Heat-bath dynamics of sequences of 4 letters with forbidden neighbours

Each site of an infinite chain holds one of a, b, c, d. There may be no string cd, db, dc or dd. All allowed configurations have equal weight. At rate 1 each site is redrawn given all the others. Bound the generator's gap Δ in equilibrium.

All bounds are rounded outwards (lower ones down, upper ones up). The percentage width comes from the printed bounds, as does the percentage after “at least”, which is rounded down.

Minus the generator is H = Σhᵢ, with projectors hᵢ = 1 − (conditional average over site i). In each context, with a dot for that site, the odds of a:b:c:d are
1:1:1:1 in a·a b·a
1:1:1:0 in a·b a·c b·b b·c c·a c·b c·c
1:1:0:0 in a·d b·d c·d
Elsewhere its value is forced.
The moves connect all fillings of 2 or more sites, so only constants are invariant.

Path coupling gives Δ ≥ κ if a one-site difference between two copies always heals faster, by κ, than it spreads. The same update rule extends to forbidden configurations, so the copies may pass through those. The difference heals at rate 1, and spreads at the total variation by which it shifts a neighbour's law. When the site beyond is a, b, c, d, that is:
difference | left | right | worst total
a/b | 1/4, 1/4, 0, 0 | 0, 0, 0, 0 | 1/4
a/c | 1/4, 1/4, 0, 0 | 1/4, 0, 0, 0 | 1/2
a/d | 1/2, 1/2, 1/3, 0 | 3/4, 2/3, 2/3, 1/2 | 5/4
b/c | 0, 0, 0, 0 | 1/4, 0, 0, 0 | 1/4
b/d | 1/3, 1/3, 1/3, 0 | 3/4, 2/3, 2/3, 1/2 | 13/12
c/d | 1/3, 1/3, 1/3, 0 | 2/3, 2/3, 2/3, 1/2 | 1
So κ = 1 − 5/4 = −1/4, which fails.

H² is H plus anticommutators, and only nearby ones can be negative. They obey {hᵢ,hⱼ} ≥ −c(hᵢ + hⱼ), with c the largest canonical correlation below 1 between the two sites, given the rest. The leading cases, one for each nonzero value:
context | joint weights | c²
a··a | [[1,1,1,1], [1,1,1,1], [1,1,1,0], [1,0,0,0]] | 72x² − 19x + 1 = 0, x = (19 + √73)/144
a··b | [[1,1,1,0], [1,1,1,0], [1,1,1,0], [1,0,0,0]] | 1/6
a··d | [[1,1,0,0], [1,1,0,0], [1,1,0,0], [1,0,0,0]] | 1/8
c··a | [[1,1,1,1], [1,1,1,1], [1,1,1,0], [0,0,0,0]] | 1/12
So c ≤ 0.438: H² ≥ (1 − 2c)H gives Δ ≥ 0.124.

The transfer matrix on a, b, c, d is [[1,1,1,1], [1,1,1,1], [1,1,1,0], [1,0,0,0]]. From x(x³ − 3x² − x + 1) = 0 its top eigenvalue is 3.214, with left vector (1, 0.8235, 0.8235, 0.5673) and right (1, 1, 0.9032, 0.3111). Unrounded, these give P(aa) = 0.1134, P(ab) = 0.1134, P(ac) = 0.1024, P(ad) = 0.0353, P(ba) = 0.0934, P(bb) = 0.0934, P(bc) = 0.0843, P(bd) = 0.0290, P(ca) = 0.0934, P(cb) = 0.0934, P(cc) = 0.0843, P(da) = 0.0643.

Upper bounds. A test function Σₓe^(ikx)uₓ gives Δ ≤ f/S, its Dirichlet form over its variance, per site. Below, [w] is 1 where the string w occurs and 0 elsewhere. For u = [a] − [d] at k = π, f sums probability × rate × |change|² over one direction of each move that contributes: (b→a)b 0.09337 × 1/3 × 1; (b→a)c 0.08434 × 1/3 × 1; (b→a)d 0.02905 × 1/2 × 1; (d→a) 0.06432 × 1/4 × 4; (d→b) 0.06432 × 1/4 × 1; (d→c) 0.06432 × 1/4 × 1; a(b→a)a 0.03528 × 1/4 × 1; a(c→a)a 0.03528 × 1/4 × 1; a(c→a)b 0.03528 × 1/3 × 1; a(c→a)c 0.03186 × 1/3 × 1; b(b→a)a 0.02905 × 1/4 × 1; b(c→a)a 0.02905 × 1/4 × 1; b(c→a)b 0.02905 × 1/3 × 1; b(c→a)c 0.02624 × 1/3 × 1; c(b→a)a 0.02905 × 1/3 × 1; c(c→a) 0.08434 × 1/3 × 1. S is the Fourier sum of the covariances at all distances, and both come from unrounded values. The best few distinct bounds from each length of string, with k the best multiple of π/2 or π/3 for each u:
u | mean | covariance at distance 0, 1, … | k | S | f | Δ ≤
[a] | 0.364 | 0.232, −0.0194, 0.00827 | π | 0.2901 | 0.2006 | 0.692
[d] | 0.0643 | 0.0602, −0.00414, 0.00209 | π | 0.07336 | 0.04824 | 0.658
[a] − [d] | 0.300 | 0.339, −0.0763, 0.0153 | π | 0.5302 | 0.2810 | 0.530
[c] − [d] | 0.207 | 0.293, 0.0416, 0.00604 | 0 | 0.3899 | 0.2665 | 0.684
[ad] | 0.0353 | 0.0340, −0.00124, 0.00217 | π | 0.04141 | 0.04098 | 0.990
[da] | 0.0643 | 0.0602, −0.00414, 0.00209 | π | 0.07336 | 0.04824 | 0.658
Optimizing u on 2, 3, 4, 5 sites (8, 27, 86, 277 parameters, 0.5 s) gives Δ ≤ 0.488, 0.47496, 0.47488, 0.47488 at k = π.

Lower bounds. Let εₘ be the least nonzero level of m consecutive terms with the worst fixed boundary. Terms more than 1 apart commute, so their products are ≥ 0, and ‖h‖ ≤ 1. Squaring the block and adding its translates, as Knabe did, then gives Δ ≥ (mεₘ − 1)/(m − 1). Gosset and Mozgunov's weights j(m + 1 − j) on the terms give (25/21)(ε₄ − 1/5) at m = 4. A semidefinite program also finds a γ for which H² − γH splits into positive m-term pieces and positive distant products, so Δ ≥ γ.
m | largest matrix | εₘ ≥ | that boundary | Knabe | Gosset–Mozgunov | unknowns in the program | γ | seconds
2 | 12 | 0.5626 | a…a | 0.1252 | 0.1252 | 36 | 0.333 | 0.1
3 | 39 | 0.5291 | a…a | 0.293 | 0.318 | 509 | 0.4714 | 0.5
4 | 125 | 0.5112 | a…a | 0.348 | 0.370 | 5702 | 0.47463 | 46

So 0.47463 ≤ Δ ≤ 0.47488, a width of 0.053% of the upper bound. The level ε₄ exceeds Δ by at least 7.6%.